Casimir inequalities for the spin-(½, 1, 1) Heisenberg distorted diamond chain

Each cell n ∈ ℤ has spins aₙ, bₙ and cₙ of lengths ½, 1 and 1 (ħ = 1), and

H = Σₙ [2 (aₙ·bₙ + cₙ·aₙ₊₁) + bₙ·cₙ + 3 (aₙ·cₙ + bₙ·aₙ₊₁)].

Bound the ground-state energy per cell, e, in exact rationals by adding angular momenta.

Bounds and percentage ranges are rounded outwards (lower ends down, upper ends up). The gap and percentages come from the printed bounds.

Averaged over n, let x = ⟨aₙ·bₙ + cₙ·aₙ₊₁⟩/2, y = ⟨bₙ·cₙ⟩ and z = ⟨aₙ·cₙ + bₙ·aₙ₊₁⟩/2, so that e = 4x + y + 6z. A block here is two groups of spins, with one coupling inside each and one between them. The pairs in a group of total length A add up to [A(A + 1) − Σs(s + 1)]/2, and groups of lengths A ≥ B have a scalar product in [−B(A + 1), AB]. A block's lowest level, averaged over its images under the lattice's symmetries, is a linear inequality on the means, and a linear program combines these.

Single bonds give x ≥ −1, y ≥ −2 and z ≥ −1, so e ≥ −4 − 2 − 6 = −12.

Blocks of three spins:
- With b₁ + c₁ of length 0, 1 or 2, 4 a₁·(b₁ + c₁) + b₁·c₁ is at least 0 − 2 = −2, −4 − 1 = −5 or −6 + 1 = −5, so 4x + y + 4z ≥ −5 (the last optimum had −10).
- a₂·(b₁ + c₂) ≥ −½×(2 + 1), so z ≥ −3/4 (was −1).
Then e = (4x + y + 4z) + 2z ≥ −5 − 3/2 = −13/2 = −6.5. An optimal point is x = −1/4, y = −1, z = −3/4. Such blocks of four, five or six gain nothing in x, y and z alone.

Bring in the uncoupled p = ⟨bₙ·bₙ₊₁ + cₙ·cₙ₊₁⟩/2 and q = ⟨bₙ·cₙ₊₁⟩, which must cancel in the end:
- With b₁ + c₁ + c₂ of length 0, 1, 2 or 3, 6 a₂·(b₁ + c₁ + c₂) + b₁·c₁ + b₁·c₂ + c₁·c₂ is at least 0 − 3 = −3, −6 − 2 = −8, −9 + 0 = −9 or −12 + 3 = −9, so 6x + y + 12z + p + q ≥ −9.
- With b₁ + c₁ of length 0, 1 or 2, −2 c₂·(b₁ + c₁) + b₁·c₁ is at least 0 − 2 = −2, −2 − 1 = −3 or −4 + 1 = −3, so y − 2p − 2q ≥ −3.
Then e = (1/2)(4x + y + 4z) + (1/3)(6x + y + 12z + p + q) + (1/6)(y − 2p − 2q) ≥ −5/2 − 3 − 1/2 = −6. An optimal point is x = −1/2, y = −1, z = −1/2, p = 1, q = 0.

Bring in the uncoupled r = ⟨cₙ·bₙ₊₁⟩, which must cancel in the end:
- With b₁ + c₁ + b₂ + c₂ of length 0, 1, 2, 3 or 4, 6 a₂·(b₁ + c₁ + b₂ + c₂) + b₁·c₁ + b₁·b₂ + b₁·c₂ + c₁·b₂ + c₁·c₂ + b₂·c₂ is at least −4, −9, −10, −10 or −9, so 12x + 2y + 12z + 2p + q + r ≥ −10.
- With b₁ + c₁ + b₂ + c₂ of length 0, 1, 2, 3 or 4, 8 a₂·(b₁ + c₁ + b₂ + c₂) + b₁·c₁ + b₁·b₂ + b₁·c₂ + c₁·b₂ + c₁·c₂ + b₂·c₂ is at least −4, −11, −13, −14 or −14, so 16x + 2y + 16z + 2p + q + r ≥ −14.
- With b₁ + c₁ and b₂ + c₂ of lengths (0, 0), (0, 1), (0, 2), (1, 0), (1, 1), (1, 2), (2, 0), (2, 1) or (2, 2), −3 (b₁ + c₁)·(b₂ + c₂) + b₁·c₁ + 3 b₂·c₂ is at least −8, −5, 1, −7, −7, −4, −5, −8 or −8, so 4y − 6p − 3q − 3r ≥ −8.
Then e = (1/3)(6x + y + 12z + p + q) + (1/10)(12x + 2y + 12z + 2p + q + r) + (1/20)(16x + 2y + 16z + 2p + q + r) + (1/6)(y − 2p − 2q) + (1/20)(4y − 6p − 3q − 3r) ≥ −3 − 1 − 7/10 − 1/2 − 2/5 = −28/5 = −5.6. An optimal point is x = −3/10, y = −1/5, z = −7/10, p = 4/5, q = 3/5, r = 1/5.

All two-group blocks of up to six among seven consecutive spins (ordered a₁, b₁, c₁, a₂, …), with 12 unknowns, stay at −28/5. The uncoupled p, q and r were picked with hindsight, by trying subsets of the means in this program's certificate.

From above, take products of blocks in which two groups at full length are coupled to their least total spin. The projection theorem gives the moments, and a bond between blocks has their product. Periods of 1, 2 and 3 cells were searched.
- Single spins, repeated every cell: point a₁ up and b₁, c₁ down. Then x = −1/2, y = 1 and z = −1/2, so e ≤ −4.
- Pairs: nothing lower was found.
- Up to five spins, repeated every cell: couple b₁ + c₂ (spin 2) with a₂ to total spin 3/2, pointing up, so that, for example, ⟨b₁·a₂⟩ = −3/4, ⟨bᶻ₁⟩ = 9/10 and ⟨aᶻ₂⟩ = −3/10. Then x = −27/100, y = 81/100 and z = −3/4, so e ≤ −477/100 = −4.77.

Numerically, locally translation-invariant density matrices on 8 spins certify e ≥ −5.279 (1 s for the best cluster tried), and a matrix-product state of bond dimension 32 certifies e ≤ −5.255 (1 s). The gap between the rational bounds −28/5 and −477/100 is 0.830, about 16% of |e| ≈ 5.255. By the numerical bounds, the rational lower bound's own error is 38 to 42% of that gap.

The matrix-product state has x = −0.5409, y = 0.9854, z = −0.6796, p = 0.9437, q = 0.9776 and r = 0.9220 (uncertified). Its excess over −28/5 is the sum of each inequality's slack times its multiplier:

inequality | slack | multiplier | product
6x + y + 12z + p + q ≥ −9 | 0.5061 | 1/3 | 0.1687
12x + 2y + 12z + 2p + q + r ≥ −10 | 1.1118 | 1/10 | 0.1112
16x + 2y + 16z + 2p + q + r ≥ −14 | 0.2298 | 1/20 | 0.0115
y − 2p − 2q ≥ −3 | 0.1428 | 1/6 | 0.0238
4y − 6p − 3q − 3r ≥ −8 | 0.5806 | 1/20 | 0.0290

These products, from the rounded means, add up to 0.3442.

With coupling J on the z bonds, e = 4x + y + 2Jz. Keep to coupled pairs. Other blocks then matter too:
- a₂·(c₁ + b₂) ≥ −½×(2 + 1), so x ≥ −3/4.
- (a₁ + b₁ + c₁)² ≥ 3/4 (spin ½ or more) puts its three pairs' sum at or above (3/4 − 3/4 − 2×2)/2, so x + y + z ≥ −2.
- b₁·(a₁ + c₁) ≥ −1×(3/2 + 1), so x + y ≥ −5/2.

J | optimal x, y, z | e ≥
0 to 1/2 | −3/4, −7/4, 1/2 | −19/4 + J
1/2 to 2 | −3/4, −1, −1/4 | −4 − (1/2)J
2 to 8 | −1/4, −1, −3/4 | −2 − (3/2)J